Lowest energy at 5/2 flux quanta per cell in an oblique lattice with plane group p1

A spinless charge in the infinite plane has H = (−i∇ − A)² + V, with

V = −0.1 C₁ + 0.05 C₂ + 0.05 C₃
C₁ = cos x
C₂ = cos y
C₃ = sin(x − y)

The coordinates are the phases bᵢ·r of the cell's reciprocal basis, so ∇² = ∂x² + 0.5∂x∂y + 1.25∂y², with energies in units of ħ²b₁²/2m. Reciprocal vectors G = (h, j) have integer entries, and |G|² = h² + 0.5hj + 1.25j². Lengths are in units of 1/b₁. The field B = curl A is uniform, and B times the cell's area is 2π × 5/2. Bound the bottom E₀ of the spectrum.

Bounds are rounded outwards (lower ones down, upper ones up) unless marked ≈, and the factors exp(−X/2) and √(1 − exp(−X)) below are rounded up. Percentages come from the printed numbers.

The cell's area is 4π²/√1.1875, so B ≈ 0.433587696, and without V the Landau levels are (2n + 1)B. Term by term V ≥ −(0.1×1 + 0.05×1 + 0.05×1) = −0.2, and subdividing the cell proves V ≥ v = −0.177. Hence E₀ ≥ B + v ≥ 0.2565. By the diamagnetic inequality, E₀ is also at least its value with no field, which plane waves put above −0.0067. To mix the two, let K = (−i∇ − A)² ≥ B and write H = 0.9K + (0.1K + V). The bracket is at least the bottom of −0.1∇² + V, which plane waves put above −0.0551. So E₀ ≥ 0.9B − 0.0551 ≥ 0.3351, better than either.

Let P project on the lowest Landau level. It turns a wave exp(iG·r) into exp(−X/2) times a unitary, with X = |G|²/2B. These are the waves of V and V²:

wave | G² | sum of coefficients' sizes ≤ | X | exp(−X/2) ≤
C₁ | 1 | 1 | 1.153 | 0.562
C₂ | 1.25 | 1 | 1.441 | 0.487
C₃ | 1.75 | 1 | 2.018 | 0.365
C₄ = sin x | 1 | 1 | 1.153 | 0.562
C₅ = sin y | 1.25 | 1 | 1.44 | 0.487
C₆ = cos(x − y) | 1.75 | 1 | 2.02 | 0.365
C₇ = cos(x + y) | 2.75 | 1 | 3.17 | 0.205
C₈ = cos 2x | 4 | 1 | 4.61 | 0.100
C₉ = sin(2x − y) | 4.25 | 1 | 4.90 | 0.087
C₁₀ = sin(x − 2y) | 5 | 1 | 5.77 | 0.056
C₁₁ = cos 2y | 5 | 1 | 5.77 | 0.056
C₁₂ = cos(2x − 2y) | 7 | 1 | 8.07 | 0.018

So ‖PVP‖ ≤ 0.1×0.562 + 0.05×0.487 + 0.05×0.365 = 0.0988. Each wave leaks out of the level with amplitude √(1 − exp(−X)), so the squared coupling to higher levels is at most (0.1×0.828 + 0.05×0.874 + 0.05×0.932)² ≤ 0.0300. It's also at most ‖PV²P‖, and
V² = 0.0075 + 0.0025 C₄ + 0.005 C₅ − 0.005 C₆ − 0.005 C₇ + 0.005 C₈ − 0.005 C₉ + 0.0025 C₁₀ + 0.00125 C₁₁ − 0.00125 C₁₂
makes that at most 0.0075 + 0.0025×0.562 + 0.005×0.487 + 0.005×0.365 + 0.005×0.205 + 0.005×0.1 + 0.005×0.087 + 0.0025×0.056 + 0.00125×0.056 + 0.00125×0.018 ≤ 0.0154. The two blocks of H are at least B − 0.0988 ≥ 0.33478 and 3B + v ≥ 1.12376. The 2×2 matrix with that diagonal and squared coupling 0.0154 gives E₀ ≥ 0.3157, which is no improvement. From above, the level's Gaussian state damps each wave by exp(−X). Centred at (0, 5/6)π, where C₁ ≈ 1.000, C₂ ≈ −0.866 and C₃ ≈ −0.500, it gives E₀ ≤ 0.3885.

The unitaries for (1, 0) and (0, 1) commute up to exp(±2πi × 2/5), so they reduce to 5×5 clock and shift matrices, times phases exp(iθ₁) and exp(iθ₂). Now let P keep N levels. At each θ, Ritz's method gives an upper bound. Any E < (2N + 1)B + v is a lower one if no eigenvalue falls below it on subtracting [PV²P − (PVP)²]/[(2N + 1)B + v − E] (Schur). The best state's energy is stationary in θ, so a grid of half-spacing δ misses it by at most ½Σ|V(G)|(|h| + |j|)²δ² ≈ 0.175δ², an allowance that the lower bounds include.

N | (2N + 1)B + v | E₀ ≥ | E₀ ≤ | width/(B − E₀) | allowance for θ | time
1 | 1.12 | 0.3666 | 0.3729 | 9.9% | 2.4×10⁻⁵ | 0.3 s
2 | 1.99 | 0.3693 | 0.3717 | 3.8% | 2.4×10⁻⁵ | 0.4 s
4 | 3.73 | 0.36980 | 0.36997 | 0.27% | 2.6×10⁻⁶ | 0.9 s
8 | 7.19 | 0.3698207 | 0.3698238 | 0.0049% | 2.6×10⁻⁶ | 1.7 s

So 0.3698207 ≤ E₀ ≤ 0.3698238, and the lattice lowers the energy by between 0.0637638 and 0.0637670. The lowest level's upper bound alone finds 95% of the proved 0.0637638. At other fields:

flux quanta | B | E₀ | B − E₀
0 | 0 | [−0.0067, −0.0066] | [0.0066, 0.0067]
2 | 0.34687 | [0.2905, 0.2907] | [0.0561, 0.0564]
5/2 | 0.433587696 | [0.3698207, 0.3698238] | [0.0637638, 0.0637670]
6 | 1.04061 | [0.9380, 0.9383] | [0.1023, 0.1027]